Testing 14 moments of two boson modes

The a are boson annihilation operators. Does any state have these means?
  (a) ⟨a₁⟩ = 0.2, ⟨a₂⟩ = 0.1, ⟨a₂²⟩ = −0.1, ⟨a₁a₂⟩ = −0.4, ⟨a₁†a₁⟩ = 1.4, ⟨a₂†a₂⟩ = 0, ⟨a₂†a₂²⟩ = −0.6, ⟨a₂†²a₁⟩ = −0.4, ⟨a₂†a₁a₂⟩ = −0.4, ⟨a₂†²a₂²⟩ = 0.3, ⟨a₁†a₁a₂²⟩ = 0, ⟨a₂†a₁a₂²⟩ = 0.2, ⟨a₂†²a₁a₂⟩ = 0.1, ⟨a₁†a₂†a₁a₂⟩ = 0.4
  (b) ⟨a₁⟩ = 0.2, ⟨a₂⟩ = −0.5, ⟨a₂²⟩ = −0.8, ⟨a₁a₂⟩ = 1, ⟨a₁†a₁⟩ = 1.1, ⟨a₂†a₂⟩ = 0.8, ⟨a₂†a₂²⟩ = −0.5, ⟨a₂†²a₁⟩ = 0, ⟨a₂†a₁a₂⟩ = −0.3, ⟨a₂†²a₂²⟩ = 0.2, ⟨a₁†a₁a₂²⟩ = −0.1, ⟨a₂†a₁a₂²⟩ = −0.1, ⟨a₂†²a₁a₂⟩ = 0.2, ⟨a₁†a₂†a₁a₂⟩ = 0.1
  (c) ⟨a₁⟩ = 0.1, ⟨a₂⟩ = 0.5, ⟨a₂²⟩ = 0.6, ⟨a₁a₂⟩ = 0.45, ⟨a₁†a₁⟩ = 0.65, ⟨a₂†a₂⟩ = 0.75, ⟨a₂†a₂²⟩ = 0.4, ⟨a₂†²a₁⟩ = 0.2, ⟨a₂†a₁a₂⟩ = 0.1, ⟨a₂†²a₂²⟩ = 0.2, ⟨a₁†a₁a₂²⟩ = 0.7, ⟨a₂†a₁a₂²⟩ = −0.1, ⟨a₂†²a₁a₂⟩ = −0.2, ⟨a₁†a₂†a₁a₂⟩ = 0.15
  (d) ⟨a₁⟩ = 0, ⟨a₂⟩ = −0.4, ⟨a₂²⟩ = 0, ⟨a₁a₂⟩ = 0, ⟨a₁†a₁⟩ = 0.6, ⟨a₂†a₂⟩ = 0.7, ⟨a₂†a₂²⟩ = −0.2, ⟨a₂†²a₁⟩ = 0.1, ⟨a₂†a₁a₂⟩ = 0.1, ⟨a₂†²a₂²⟩ = 0.1, ⟨a₁†a₁a₂²⟩ = −0.1, ⟨a₂†a₁a₂²⟩ = 0, ⟨a₂†²a₁a₂⟩ = 0.9, ⟨a₁†a₂†a₁a₂⟩ = 0.6

(a) For A = x₁·a₂† + x₂·a₁†a₂† + x₃·a₁†a₂ + x₄·a₂†a₂ with real x, every state has ⟨A†A⟩ = xᵀMx ≥ 0. Here Mᵢⱼ is the real part of ⟨Oᵢ†Oⱼ⟩, for the operators O in A. The given means are real, so the adjoint of each operator has the same mean:
  M₁₁ = 1 + ⟨a₂†a₂⟩; M₁₂ = ⟨a₁⟩ + ⟨a₂†a₁a₂⟩; M₁₃ = ⟨a₂†²a₁⟩; M₁₄ = ⟨a₂⟩ + ⟨a₂†a₂²⟩
  M₂₂ = 1 + ⟨a₁†a₁⟩ + ⟨a₂†a₂⟩ + ⟨a₁†a₂†a₁a₂⟩; M₂₃ = ⟨a₂²⟩ + ⟨a₁†a₁a₂²⟩; M₂₄ = ⟨a₁a₂⟩ + ⟨a₂†a₁a₂²⟩
  M₃₃ = ⟨a₂†a₂⟩ + ⟨a₁†a₂†a₁a₂⟩; M₃₄ = ⟨a₂†²a₁a₂⟩
  M₄₄ = ⟨a₂†a₂⟩ + ⟨a₂†²a₂²⟩
With the given numbers, M = [[1, −0.2, −0.4, −0.5], [−0.2, 2.8, −0.1, −0.2], [−0.4, −0.1, 0.4, 0.1], [−0.5, −0.2, 0.1, 0.3]]. No principal 2 × 2 minor is negative. Completing squares,
  10xᵀMx = (1/3)(−5x₁ − 2x₂ + x₃ + 3x₄)² + (1/15)(5x₁ − 16x₂ − 7x₃)² + (1/10)(−39x₂ + 2x₃)² − (285/2)x₂².

The squared forms are independent, so a negative coefficient makes xᵀMx negative for some x, and no state has these means. For example, A = 3a₂† + 2a₁†a₂ + a₁†a₂† + 4a₂†a₂ demands 10 + 6⟨a₁⟩ + 24⟨a₂⟩ + 8⟨a₁a₂⟩ + ⟨a₁†a₁⟩ + 4⟨a₂²⟩ + 30⟨a₂†a₂⟩ + 6⟨a₂†a₁a₂⟩ + 12⟨a₂†²a₁⟩ + 24⟨a₂†a₂²⟩ + 8⟨a₂†a₁a₂²⟩ + 16⟨a₂†²a₁a₂⟩ + 4⟨a₁†a₁a₂²⟩ + 5⟨a₁†a₂†a₁a₂⟩ + 16⟨a₂†²a₂²⟩ ≥ 0, but 10 + 6·0.2 + 24·0.1 + 8·(−0.4) + 1.4 + 4·(−0.1) + 6·(−0.4) + 12·(−0.4) + 24·(−0.6) + 8·0.2 + 16·0.1 + 5·0.4 + 16·0.3 = −0.2.

(b) With the given numbers, M = [[1.8, −0.1, 0, −1], [−0.1, 3, −0.9, 0.9], [0, −0.9, 0.9, 0.2], [−1, 0.9, 0.2, 1]]. Completing squares,
  10xᵀMx = (1/9)(−9x₂ + 9x₃ + 2x₄)² + (1/18)(18x₁ − x₂ − 10x₄)² + (1/81)(47x₂ + 18x₄)² − (1025/162)x₂².

No state has these means: A = a₂† − a₁†a₂ − a₁†a₂† + 2a₂†a₂ demands 2 − 2⟨a₁⟩ + 4⟨a₂⟩ − 4⟨a₁a₂⟩ + ⟨a₁†a₁⟩ + 2⟨a₂²⟩ + 7⟨a₂†a₂⟩ − 2⟨a₂†a₁a₂⟩ − 2⟨a₂†²a₁⟩ + 4⟨a₂†a₂²⟩ − 4⟨a₂†a₁a₂²⟩ − 4⟨a₂†²a₁a₂⟩ + 2⟨a₁†a₁a₂²⟩ + 2⟨a₁†a₂†a₁a₂⟩ + 4⟨a₂†²a₂²⟩ ≥ 0, but 2 − 2·0.2 + 4·(−0.5) − 4 + 1.1 + 2·(−0.8) + 7·0.8 − 2·(−0.3) + 4·(−0.5) − 4·(−0.1) − 4·0.2 + 2·(−0.1) + 2·0.1 + 4·0.2 = −0.3.

(c) With the given numbers, M = [[1.75, 0.2, 0.2, 0.9], [0.2, 2.55, 1.3, 0.35], [0.2, 1.3, 0.9, −0.2], [0.9, 0.35, −0.2, 0.95]]. Completing squares,
  20xᵀMx = (2/9)(2x₁ + 13x₂ + 9x₃ − 2x₄)² + (1/1089)(−16x₁ + 121x₂ + 115x₄)² + (2/43681)(1245x₁ + 361x₄)² − (13391/361)x₁².

No state has these means: A = a₂† − 2a₁†a₂ + a₁†a₂† − a₂†a₂ demands 2 + 2⟨a₁⟩ − 2⟨a₂⟩ − 2⟨a₁a₂⟩ + ⟨a₁†a₁⟩ − 4⟨a₂²⟩ + 7⟨a₂†a₂⟩ + 2⟨a₂†a₁a₂⟩ − 4⟨a₂†²a₁⟩ − 2⟨a₂†a₂²⟩ − 2⟨a₂†a₁a₂²⟩ + 4⟨a₂†²a₁a₂⟩ − 4⟨a₁†a₁a₂²⟩ + 5⟨a₁†a₂†a₁a₂⟩ + ⟨a₂†²a₂²⟩ ≥ 0, but 2 + 2·0.1 − 2·0.5 − 2·0.45 + 0.65 − 4·0.6 + 7·0.75 + 2·0.1 − 4·0.2 − 2·0.4 − 2·(−0.1) + 4·(−0.2) − 4·0.7 + 5·0.15 + 0.2 = −0.05.

(d) With the given numbers, M = [[1.7, 0.1, 0.1, −0.6], [0.1, 2.9, −0.1, 0], [0.1, −0.1, 1.3, 0.9], [−0.6, 0, 0.9, 0.8]]. Completing squares,
  10xᵀMx = (1/8)(−6x₁ + 9x₃ + 8x₄)² + (1/184)(62x₁ − 8x₂ + 23x₃)² + (1/15157)(85x₁ + 659x₂)² − (5844/659)x₁².

No state has these means: A = a₂† − 2a₁†a₂ + 3a₂†a₂ demands 1 + 6⟨a₂⟩ + 14⟨a₂†a₂⟩ − 4⟨a₂†²a₁⟩ + 6⟨a₂†a₂²⟩ − 12⟨a₂†²a₁a₂⟩ + 4⟨a₁†a₂†a₁a₂⟩ + 9⟨a₂†²a₂²⟩ ≥ 0, but 1 + 6·(−0.4) + 14·0.7 − 4·0.1 + 6·(−0.2) − 12·0.9 + 4·0.6 + 9·0.1 = −0.7.